A moment hierarchy for Mn₃₂ as a triakis icosahedron

Sites 1, 3, 5, 7, 9, 11, 13, 14, 16, 18, 19, 21, 22, 24, 25, 27, 28, 30, 31, 32 are Mn³⁺ (s = 2); sites 2, 4, 6, 8, 10, 12, 15, 17, 20, 23, 26, 29 are Mn⁴⁺ (s = 3/2). H = Σ J Sᵢ·Sⱼ over 90 bonds (model values, cm⁻¹):
J = 40 on 2–4, 2–6, 2–8, 2–26, 2–29, 4–6, 4–12, 4–20, 4–26, 6–8, 6–10, 6–12, 8–10, 8–15, 8–29, 10–12, 10–15, 10–17, 12–17, 12–20, 15–17, 15–23, 15–29, 17–20, 17–23, 20–23, 20–26, 23–26, 23–29, 26–29
J = 20 on the path 1–2–…–13, the path 14–15–…–18, 1–8, 1–29, 2–5, 2–7, 2–28, 3–26, 4–13, 4–21, 4–27, 6–9, 6–11, 6–13, 8–14, 8–30, 10–14, 10–16, 10–18, 12–18, 12–19, 12–21, 15–22, 15–30, 15–31, 17–19, 17–22, 17–24, 19–20, 20–21, 20–24, 20–25, 20–27, 22–23, 23–24, 23–25, 23–31, 23–32, 25–26, 26–27, 26–28, 26–32, 28–29, 29–30, 29–31, 29–32
It has 1.6×10²¹ states and 120 site symmetries. Enclose its ground-state energy E₀.

Bounds are rounded outwards (lower ones down, upper ones up). Gaps and percentages come from the printed bounds.

Luttinger–Tisza. As a matrix, J + diag(μ) ⪰ 0 for μ = 20 on {1,3,5,7,9,11,13,14,16,18,19,21,22,24,25,27,28,30,31,32} and 100 on {2,4,6,8,10,12,15,17,20,23,26,29}. Then H + ½Σ μSᵢ² is a sum of squares, and E₀ ≥ −½Σ μ s(s+1) = −½(20×20×6 + 12×100×3.75) ≥ −3450.0. With s² instead, unentangled states have ⟨H⟩ ≥ −2150.0.

Or split H into solvable pieces and their symmetry images, and add up the minima. S(A) sums the spins on the sites A:
  10 S(1,2,8,29)² ≥ 10×(1/2)×(3/2) = 7.5 [20 images]
Pairs in several pieces get their full J: 2×20 = 40 on 2–4 (and pairs equivalent by symmetry). Subtract the squares' s(s+1) terms, 200×6 + 600×3.75 = 3450. So E₀ ≥ 20×7.5 − 3450 = −3300. Luttinger–Tisza's optimum would make 10 S(1,2,8,29)² ≈ 0.0, below its minimum.

Matrix-product states of spin 0 keeping 10, 30, 100 and 300 multiplets (170 s) certify E₀ ≤ −2315.5, −2435.1, −2501.9 and −2536.8. From below, minimize ⟨H⟩ over moments that obey ⟨O†O⟩ ≥ 0 for O in a growing span of operators, and two commutator conditions that any ground state meets. Quadratics are Sᵢ·Sⱼ, Sᵢ×Sⱼ and the symmetric traceless tensors SᵢᵃSⱼᵇ (also with i = j). Gaps are relative to the best trial energy, −2536.8:
  the identity and the 32 spins, which is Luttinger–Tisza with the best μ (12 moments, <0.1 s): E₀ ≥ −3450.0, gap 36%
  + quadratics on the 90 bonds (171 moments, 0.3 s): E₀ ≥ −2840.5, gap 12%
  + quadratics on 330 pairs within distance 2 (1026 moments, 6 s): E₀ ≥ −2733.9, gap 7.8%
  + quadratics on all 496 pairs (1221 moments, 19 s): E₀ ≥ −2727.6, gap 7.5%
  + ⟨[H, Sᵢ·Sⱼ×Sₖ]⟩ = 0 (1221 moments, 14 s): no gain at this precision
  + ⟨[O†, [H, O]]⟩ ≥ 0 (1221 moments, 34 s): E₀ ≥ −2726.7, gap 7.5%
So −85.21 ≤ E₀/32 ≤ −79.27. Entanglement gains at least −2150 + 2536.8 = 386.8 cm⁻¹, and the enclosure's width, 189.9, is 49% of that.

The quadratics gain 722.4 in reaching −2727.6. That bound falls to −2992.8 (37% of the gain lost) without Sᵢ·Sⱼ, falls to −3404.8 (94% of the gain lost) without Sᵢ×Sⱼ and barely changes without the tensors.

Uncertified mean ⟨Sᵢ·Sⱼ⟩ in the last relaxation (trial state in brackets), for 400 of the 496 pairs:
  distance 1: −1.76 (−1.45) on 60 pairs like 1–2, −0.51 (−0.66) on 30 pairs like 2–4
  distance 2: 0.75 (0.04) on 60 pairs like 1–3, 0.34 (0.32) on 60 pairs like 1–4, 0.55 (0.83) on 60 pairs like 1–6, 2.47 (1.80) on 30 pairs like 1–7, 0.06 (0.18) on 30 pairs like 2–10
  distance 3: −1.50 (−1.43) on 60 pairs like 1–11
  distance 4: −1.96 (−0.39) on 10 pairs like 1–19
The pieces' gap of 30% arises as the trial state's unrounded correlations give 10 S(1,2,8,29)² ≈ 46 against 7.5.

With ⟨H⟩ at most the trial energy, quadratics and commutators certify that in any ground state ⟨Sᵢ·Sⱼ⟩, averaged over the 30 pairs like 2–4, is in [−1.06, 0.29], which leaves its sign open. Likewise S(S+1) ≤ 1153.2, so the total spin is at most 33.